Delsarte–Yudin and Cohn–Woo three-point bounds for 32 axes on ℝP⁵ with the Gaussian core exp(−4r²)

N = 32 undirected axes in ℝ⁶ act as classical particles. Two at an angle θ have the distance r = sin θ. The energy E sums exp(−4r²) over all 496 pairs, and E₀ is its minimum.

Bounds are rounded outwards (lower ones down, upper ones up). The percentages that pairs and triples leave or close come from the printed bounds.

With t = cos²θ, a pair has f(t) = exp(4t − 4). The zonal polynomials of ℝP⁵ are P₁ = (6t − 1)/5, P₂ = (80t² − 48t + 3)/35, P₃ = (112t³ − 120t² + 30t − 1)/21, P₄ = (2304t⁴ − 3584t³ + 1680t² − 240t + 5)/165, … By the addition theorem, each structure factor S_k = 1 + (1/16) Σ_pairs P_k(t) is a sum of squares. For h = Σ c_k P_k,
E = 512 c₀ − 16 h(1) + Σ_pairs (f − h) + 16 Σ_(k≥1) c_k S_k,
so E₀ ≥ 512 c₀ − 16 h(1) if h ≤ f and c₁, c₂, … ≥ 0.

Where should h touch f? The uniform moments are ⟨t^j⟩ = 1/6, 1/16, 1/32, … If S₁ to S_m vanished, a particle's 31 partners would have Σ t^j = 32⟨t^j⟩ − 1 = 13/3, 1, 0, … up to j = m. Rule m, the Gauss or Radau quadrature for these sums, puts w partners at each root t of a polynomial. As f's derivatives are nonnegative, its Hermite interpolant there is an h ≤ f. Each has c_k ≥ 0, and proves E₀ ≥ 16 Σ w f. The last column is the rule's own 1 + Σ w P_(m+1)(t), which no real configuration can make negative. All entries are calculated from the unrounded t and w.
m | polynomial | t (w) | f(t) | lower bound | S_(m+1)
1 | 93t − 13 | 0.140 (31) | 0.03204 | 15.89 | −0.90
2 | t(13t − 3) | 0 (12.22), 3/13 (18.78) | 0.01832, 0.04610 | 17.432 | 1.2
At m = 3, 110t² + 39t − 9 has a root outside (0, 1). Rule 2 has S₄ = 1.5, S₅ = 0.26, S₆ = 1.5, S₇ = 0.89, S₈ = 0.91, and nothing negative up to k = 14, so by duality those degrees add nothing.

For an explicit h of degree 2, round the nodes to 0, 0.25, 0.25 (doubled where h is tangent). Calculated unrounded and shown to 6 decimals, f's divided differences are
order 0: 0.018316, 0.049787, 0.049787
order 1: 0.125886, 0.199148
order 2: 0.29305
h = 0.018316 + 0.125886t + 0.29305t(t − 0.25)
= 0.018316 + 0.052623t + 0.29305t²
= 0.045402 + 0.190378 P₁ + 0.128209 P₂.
Here f − h = t(t − 0.25)² f⁽³⁾(ξ)/6 ≥ 0, h(1) = 0.363989 and E₀ ≥ 17.42.

Could real particles follow rule 2? Call its shells A, B. The polynomials ℓ_a = Σ ℓ_ak P_k that are 1 on shell a and 0 on the others are 0.2778 − 3.6111 P₁, 0.7222 + 3.6111 P₁. Sums of their products would be uniform averages, so a pair in shell c, at t, would carry 32 Σ ℓ_ak ℓ_bk P_k(t)/n_k − ℓ_a(1)δ_bc − ℓ_b(1)δ_ac triangles with the other sides a and b, where n_k = 1, 20 counts harmonics. The table uses the unrounded t and ℓ.
ab on c | Gram determinant (best signs) | count
AA on A | 1 | 4.963
AB on A | 0.769 | 6.259
BB on A | 0.538 | 12.519
AA on B | 0.769 | 4.074
AB on B | 0.538 | 8.148
BB on B | 0.529 | 9.63
The counts aren't all integers.

For three distinct particles x, y, z let u = x·y, v = x·z, p = y·z − uv and q = (1 − u²)(1 − v²). The zonal polynomials of the azimuths about x become Q₀ = 1, Q₁ = p, Q₂ = (5p² − q)/4, Q₃ = (7p³ − 3pq)/4, Q₄ = (21p⁴ − 14p²q + q²)/8, Q₅ = (33p⁵ − 30p³q + 5pq²)/8, … Averaged over triples, for i, j of the parity of k, M_k[i, j] = 30⟨u^i v^j Q_k⟩ + ⟨u^(i+j) (1 − u²)^k⟩ is positive semidefinite, by the same addition theorem, and the Gram determinant requires q ≥ p². A semidefinite program adds this up to total degree D, and interval arithmetic verifies its bound.
D | moments | nearest shells t (w) with w > 0.06, uncertified | lower bound | seconds
8 | 14 | 0 (12.2), 0.23 (18.8) | no gain | 0.2
12 | 33 | 0 (12.2), 0.23 (18.8) | no gain | 0.5
16 | 63 | 0 (12.2), 0.23 (18.8) | no gain | 1.4
20 | 107 | 0.0006 (12.2), 0.21 (8.9), 0.25 (10) | 17.444 | 3.2
24 | 168 | 0.003 (12.5), 0.23 (18.5) | no gain | 27

The best of 1000 numerical descents has, numerically, 12 kinds of site, with t from 0 to 0.305. Its verified energy gives 17.444 ≤ E₀ ≤ 17.564. Random positions average 26.071, so the correlation energy (the amount that the upper bound saves) is 8.507. Pairs alone leave 1.6% of the correlation energy. Triples close 0% of that at D = 8, 0% at D = 12, 0% at D = 16, 9.1% at D = 20 and 9.1% at D = 24, leaving 1.4%.

At D = 20 the gain over pairs (uncertified) falls to 76% without M₁, 38% without M₂ and 40% without M₃. It stays above 95% without any one of q ≥ p², M₀, M₄ and M₅. These tests don't cover the other constraints. S₁ to S₄ are 0, 0, 1.2, 1.5 in the relaxed optimum (where 0 means under 10⁻⁴) and 0.00028, 0.014, 1.3, 1.3 in the trial. On the trial, the certificate's slack comes from M₃ (35%), penalized triangles (24%), M₈ (15%), M₅ (10%), M₄ (7%), M₂ (6%) and smaller terms (3%).